Weighted clusters for the SU(4) Heisenberg model on the rhombohedral lattice, J = (1, 0.2)

SU(4) spins, each with four colours, sit on the infinite rhombohedral lattice (triangular layers in ABC stacking). Its 3D cell has one site (A), and A(1,−1,0) is A shifted by (1,−1,0) cells. Each cell's six bonds form two symmetry classes:
class 1, J₁ = 1: A–A(1,−1,0), A–A(1,0,1), A–A(0,1,1) (in a layer, making sheets)
class 2, J₂ = 0.2: A–A(1,0,0), A–A(0,1,0), A–A(0,0,1) (between layers, making a connected net)
H = Σ J Pᵢⱼ counts each bond once. Pᵢⱼ swaps two sites' colours. Bound the ground-state energy per site, e.

Bounds are rounded outwards (lower ones down, upper ones up), and a tiny safety margin can shift even round values. Gaps and percentages come from the printed numbers.

Let p₁, p₂ be the means of ⟨P⟩ over each class. Then e = 3p₁ + 0.6 p₂. The contents of Young diagrams with at most four rows show 6p₁ ≥ −3 on a six-arm star (A, A(1,−1,0), A(−1,1,0), A(1,0,1), A(−1,0,−1), A(0,1,1), A(0,−1,−1)) and 6p₁ + 6p₂ ≥ −3 on a twelve-arm star. Multiplying by 0.4 and 0.1 and summing gives e ≥ −1.5000.

Any state bounds e from above. These repeat a unit along the given cell vectors, perhaps with commuting or disjoint gates on top, so that interval arithmetic can evaluate them on the infinite lattice.
optimized unit | repeated by | e ≤
four unentangled spins | (1,1,1) (1,−1,1) (1,−1,−1) | 10⁻⁶
two 8-site clusters | (3,−1,0) (1,−2,1) (0,2,2) | −0.7205
two 8-site clusters joined by eight 2-site gates | (3,−1,0) (1,−2,1) (0,2,2) | −0.7205

For Anderson's cluster bound, spread one cell's total couplings, 3 for p₁ and 0.6 for p₂, over the matching terms in a cluster, to make an operator W. Averaged over its symmetry copies, ⟨W⟩ = e in the ground state, so e ≥ λ for its lowest eigenvalue λ. The weights can be tuned, and other terms added with weights that cancel over equivalent places, since neither changes that average. These are five of 38 clusters tried with tuned weights, each the best trade-off of bound and simplicity in its size range, except IV, picked as a weaker contrast:
I, a triangle with two of its 22 neighbours: A, A(1,0,0), A(0,0,−1), A(0,1,0), A(1,−1,−1)
II, a tetrahedron with three of its 24 neighbours: A, A(1,0,0), A(0,1,0), A(0,0,−1), A(1,1,1), A(1,−1,−1), A(−1,1,−1)
III, a class-1 bond with six of its 18 neighbours: A, A(1,−1,0), A(1,0,0), A(0,−1,0), A(1,0,1), A(0,−1,−1), A(−1,1,0), A(2,−2,0)
IV, a tetrahedron with three of its 24 neighbours and one further site: A, A(1,0,0), A(0,1,0), A(0,0,−1), A(1,1,0), A(1,0,−1), A(0,1,−1), A(1,1,−1)
V, a tetrahedron with six of its 24 neighbours: A, A(1,0,0), A(0,1,0), A(0,0,−1), A(1,−1,0), A(−1,1,0), A(1,0,1), A(−1,0,−1), A(0,1,1), A(0,−1,−1)

The table has certified lower bounds on e, with the number of free weights in brackets. The gap is from a row's best bound to the best trial state's energy, relative to 1.6205, that state's depth below the infinite-temperature energy 0.9.
cluster | sites | bonds by class | equal weights | tuned weights | added pair terms | added three-site terms | gap | seconds
I | 5 | 5+3 | −2.9009 | −2.8605 (3) | none free | −2.8605 (5) | 132% | 0.1
II | 7 | 9+3 | −2.0557 | −1.9862 (1) | none free | −1.9862 (2) | 78% | 0.3
III | 8 | 7+6 | −2.1459 | −1.9520 (3) | −1.9503 (4) | −1.9473 (6) | 76% | 0.7
IV | 8 | 6+12 | −3.2305 | −2.9417 (1) | none free | −2.9402 (2) | 137% | 0.6
V | 10 | 15+9 | −2.0073 | −1.4171 (4) | none free | not run | 43% | 6
On V, tuned weights close 46% of the gap from −2.0073 and added pair terms none. The 7 sites of II beat the 8 of IV by 0.954.

Number the sites of V from 1 to 10. Each row's terms share its weight evenly.
for | terms | equal weight | mean in a ground state of that W | tuned weight
p₁ | 1–5, 1–6, 1–7, 1–8, 1–9, 1–10 | 1.2 | −0.496 | 2.975
p₁ | 2–3, 2–4, 3–4 | 0.6 | −0.980 | 0.018
p₁ | 5–7, 6–9, 8–10 | 0.6 | −0.767 | 0.005
p₁ | 5–10, 6–8, 7–9 | 0.6 | −0.758 | 0.002
p₂ | 1–2, 1–3, 1–4 | 0.2 | 0.326 | 0.57
p₂ | 2–5, 2–7, 3–6, 3–9, 4–8, 4–10 | 0.4 | 0.066 | 0.03
Equal weights let p₁ be −0.980 on 2–3 but −0.496 on the equivalent 1–5. Tuning gives these two terms the weights 0.0060 and 0.50, and both means become −0.486 in a mixture of the tuned W's lowest states. For the Young diagrams [5,3,1,1], [3,3,3,1], [4,4,1,1], [4,3,2,1], [6,2,1,1], W's lowest levels are −1.4171, −1.4171, −1.4168, −1.4130, −1.4105, and no other sector goes below the least of them. With these rounded weights, interval Cholesky factorization proves W ≥ −1.4172, so e ≥ −1.4172. The table's −1.4171 comes from a separate certificate, with the weights tuned to seven decimals.

The best lower bound is the table's entry for V with tuned weights, whose certificate isn't printed. So −1.4171 ≤ e ≤ −0.7205, which is 0.7205 to 1.4171 below the unentangled state's 0.
uncertified mean | optimum of cluster V | best trial state | difference × coefficient in e
p₁ | −0.4864 | −0.2902 | 0.5886
p₂ | 0.0701 | 0.2499 | 0.1079
The last column adds up to 0.6965, which differs from cluster V's gap of 0.6966 owing to rounding.

Retuning cluster III, without added terms, at other values of J₂ gives these bounds, beside its uncertified means:
J₂ | e ≥ | p₁ | p₂
−0.4 | −2.4335 | −0.65 | 0.39
−0.2 | −2.2056 | −0.66 | 0.36
0 | −2.0174 | −0.67 | 0.25
0.4 | −2.1022 | −0.51 | −0.47
0.6 | −2.4001 | −0.50 | −0.50
1 | −3.0001 | −0.44 | −0.56
Used as a trial state at another J₂, the original ground state has energy e + (3p₂)(J₂ − 0.2), which can't be below that row's bound. Since e ≤ −0.7205, J₂ = 1 gives p₂ ≥ (−3.0001 + 0.7205)/2.4 ≥ −0.950 and J₂ = −0.4 gives p₂ ≤ (−2.4335 + 0.7205)/(−1.8) ≤ 0.952.